How low can the lattice energy of rigid-ion GaSeF be, over all crystal structures?

Ions are modelled as classical hard spheres with central point charges: Ga³⁺ of radius 0.6 Å, Se²⁻ of radius 2 Å and F⁻ of radius 1.35 Å. Two ions that don't overlap have the energy Z_i Z_j/r, with r in Å, so the unit is e²/(4πε₀ Å), about 14.4 eV. The radii only define a model, which needn't reproduce a real compound. Bound E₀, the infimum of the Ewald energy per formula unit over all periodic arrangements with the composition GaSeF, at any density and with any cell.

Bounds are rounded outwards (lower ones down, upper ones up), and the separate crystals' energies up. Gaps come from the printed bounds, as does the final percentage saved, which is rounded up.

Onsager spreads each charge over its ion's surface. By Newton's theorem no pair energy changes, and the total with the self-energies Z²/(2R) is a nonnegative field energy. So E₀ ≥ −(9/0.6 + 4/2 + 1/1.35)/2 ≈ −(15 + 2 + 0.7407)/2 ≥ −8.88. Shells of like sign may overlap, since that only lowers their repulsion. So the cations' shells can grow by δ if the anions' shrink by δ. The best δ solves 9/(0.6 + δ)² = 4/(2 − δ)² + 1/(1.35 − δ)², and δ = 0.73 gives E₀ ≥ −(9/1.33 + 4/1.27 + 1/0.62)/2 ≈ −(6.7669 + 3.1496 + 1.6129)/2 ≥ −5.77.

The contact distances are Ga–Ga 1.2, Ga–Se 2.6, Ga–F 1.95, Se–Se 4, Se–F 3.35, F–F 2.7, and the radius ratios are 0.30 and 0.44. Each structure type (or its antitype) below has its free parameters tuned within a range and is shrunk until ions touch. Only the nearest shells are listed.
type | Se around Ga | F around Ga | touching, to 0.5% | volume (Å³) | E, at most
half-Heusler | 4 at 2.90, 12 at 5.56 | 4 at 2.90, 12 at 5.56 | Se–F | 75.2 | −4.038
PbFCl (c/a = 2.05) | 4 at 2.92, 1 at 3.57 | 4 at 2.80, 8 at 4.89 | Se–Se, Se–F | 65.9 | −4.028
The first is F-43m with a = 6.700, Se at (0, 0, 0), F at (1/2, 1/2, 1/2), Ga at (1/4, 1/4, 1/4). Separate crystals, (1/3) Ga₂Se₃ (corundum type, −8.945 each) + (1/3) GaF₃ (ReO₃ type, −4.591 each), give −4.512, which is lower.
The half-Heusler type lies 1.732 above the better smearing bound. No shells overlap in it, so all of that is field energy.

More generally, replace each pair energy by a smooth h_ij(r) that is no larger beyond contact. If the matrix of Fourier transforms ĥ_ij(k) is positive semidefinite, the sum of h over all pairs and self-pairs is a sum of squares over k, so E₀ ≥ −[h_GaGa(0) + h_SeSe(0) + h_FF(0)]/2. A semidefinite program takes h_ij as a Gaussian-smoothed pair energy plus a polynomial in r² times a Gaussian, and interval arithmetic verifies it. Its dual is the relaxed optimum, a set of neighbour shells (uncertified, and counted only above 0.02 neighbours) that no crystal need have. Gaps are relative to the best lattice energy found.
method | Se touching Ga | F touching Ga | h_GaGa(0), h_SeSe(0), h_FF(0) | lower bound | gap | seconds (per Gaussian width)
ionic radii | – | – | 15.000, 2.000, 0.741 | −8.88 | 97% | –
shifted radii | – | – | 6.767, 3.150, 1.613 | −5.77 | 28% | –
degree 3 | 3.92 | 2.95 | 5.082, 3.176, 1.625 | −4.942 | 9.5% | 0.3
degree 7 | 3.33 | 2.45 | 4.907, 3.078, 1.540 | −4.763 | 5.6% | 0.6
degree 15 | 3.26 | 2.44 | 4.895, 3.064, 1.534 | −4.747 | 5.2% | 1.2
degree 23 | 3.25 | 2.43 | 4.895, 3.063, 1.533 | −4.746 | 5.2% | 2.3
So −4.746 ≤ E₀ ≤ −4.512.

nearest shells | relaxed optimum | half-Heusler type
Ga around Ga | 8.31 at 4.12, 7.65 at 5.14 | 12 at 4.74, 6 at 6.70
Se around Ga | 3.25 at 2.60, 9 at 4.80 | 4 at 2.90, 12 at 5.56
F around Ga | 2.43 at 1.95, 9.21 at 4.14 | 4 at 2.90, 12 at 5.56
Se around Se | 4.25 at 4.00, 14.4 at 5.69 | 12 at 4.74, 6 at 6.70
F around Se | 8.9 at 3.35, 1.07 at 5.01 | 6 at 3.35, 8 at 5.80
F around F | 3.3 at 2.70, 10.3 at 4.33 | 12 at 4.74, 6 at 6.70
Without the hard cores between like charges, the bound falls to −5.204, and the optimum has Se–Se pairs at 3.45, Se–F pairs at 2.46 and F–F pairs at 1.57.

So forming GaSeF from the separate crystals above can save at most 5.2% of their lattice energy.